Torsional levels of propargyl isothiocyanate

Let φ be the C–C–N–C dihedral angle of propargyl isothiocyanate (SMILES C#CCN=C=S). In cm⁻¹, on 2π-periodic functions,

H = −(d/dφ)F(d/dφ) + V, F = 3.73 + 1.25 cos φ + 1.93 cos 2φ + 0.39 cos 3φ + 0.48 cos 4φ,
V = 136 − 126 cos φ − 15 cos 2φ + 2 cos 3φ + 3 cos 5φ.

V was fitted to MP2/def2-TZVP energies along a relaxed scan (rms error 2 cm⁻¹), and F to the inverse reduced moment of inertia; the rounded numbers define H. Let E₀ < E₁ < … be the levels whose states are even in φ. Bound the ground level E₀ and the spacings above it, and find what they prove about the shape of propargyl isothiocyanate. All claims are about this model, not about experiment.

Bounds, including derived ones, the tabulated min U and any figure marked "at least", are rounded outwards (lower ones down, upper ones up). Percentages come from the printed numbers.

Between 0° and 180°, V peaks at 164° (242.5). The well at 0° has V = 0.00 and V″ = 93.000, so its harmonic quantum is √(2·7.7800·93.000) = 38.04 and its harmonic ground level 19.02. The well at 180° has V = 242.00 and V″ = 27.000, so its harmonic quantum is √(2·4.5000·27.000) = 15.59 and its harmonic ground level 249.80.

For any S(φ), Barta's inequality with exp S gives E₀ ≥ min U, where U = V − (FS′)′ − FS′². A cosine series S makes U a polynomial in cos φ, whose minimum is checked by Sturm's theorem.

S = 2 cos φ gives U ≈ 130.47 − 121.33 cos φ − 9.20 cos 2φ + 6.82 cos 3φ + 2.53 cos 4φ + 5.79 cos 5φ + 0.48 cos 6φ, with the minima 11.92 at 22° and 233 at 180°.

S = 7.554 cos φ − 1.355 cos 2φ gives a U with the minima 16.603 at 0°, 16.603 at 21° and 16.616 at 107°.

S = 7.5055 cos φ − 1.1789 cos 2φ − 0.0685 cos 3φ gives a U with the minima 16.909 at 0°, 16.908 at 32° and 16.911 at 102°.

cosines in S | best min U found | distance to the upper bound 17.445568, relative to the zero-point energy 17.4 | time
1 | 11.9 | 32% | 70 ms
2 | 16.60 | 4.9% | 100 ms
3 | 16.90 | 3.1% | 100 ms
4 | 17.390 | 0.32% | 200 ms
6 | 17.4410 | 0.026% | 400 ms
8 | 17.4442 | 0.0079% | 600 ms
12 | 17.445499 | 0.00040% | 1.2 s

Excited levels need another argument. Keep cos mφ for m ≤ M. Within the omitted waves H ≥ 2.24m², and only the first 5 of them couple back, so a finite matrix bounds every level from below. That floor passes E₁ only from m ≈ √(96.92/2.24) = 6.6. The upper ends are Ritz values, and the results after this table use M = 28. Rows that would repeat the one above are left out.

M | E₀ | E₁ | time
8 | [17.4427, 17.4473] | [96.847, 96.940] | 9 ms
12 | [17.445558, 17.445576] | [96.9154, 96.9171] | 10 ms
16 | [17.445567, 17.445568] | [96.916465, 96.916469] | 10 ms
20 | [17.445567, 17.445568] | [96.916466, 96.916467] | 20 ms

In this table Barta's bound with 4 cosines is passed at M = 8. The lowest harmonic level, 19.02, is too high by at least 1.5.

With E₁ in [96.916466, 96.916467], the spacing E₁ − E₀ is 79.470 to 79.471. The same truncation works in the other sector, where the bounds are subtracted before rounding. Among sin mφ, the lowest level is 42.689 to 42.690 above E₀. E₀ is about 225.1 below the lowest peak, at 164°.

Which levels belong to the well at 180°? A Ritz vector's residual, over the certified distance to the neighbouring levels, bounds the error in any probability (Davis–Kahan), here by 7×10⁻⁵. The weights from 164° to 180°, with its symmetric images, are:

level | energy | weight
E₀ | [17.445567, 17.445568] | ≤ 0.001
E₁ | [96.916466, 96.916467] | ≤ 0.001
E₂ | [153.2487, 153.2488] | ≤ 0.001
E₃ | [196.5130, 196.5131] | ≤ 0.001
E₄ | [231.3251, 231.3252] | [0.045, 0.046]
E₅ | [249.2699, 249.2700] | [0.340, 0.341]
E₆ | [277.1032, 277.1033] | [0.193, 0.194]

So although V has a minimum at 180°, none of E₀ to E₆ has half of its weight there.

Gaps and ratios use the printed bounds unless stated. Intermediate decimals and uncertified values are each rounded from full precision, but the harmonic levels use the printed ones.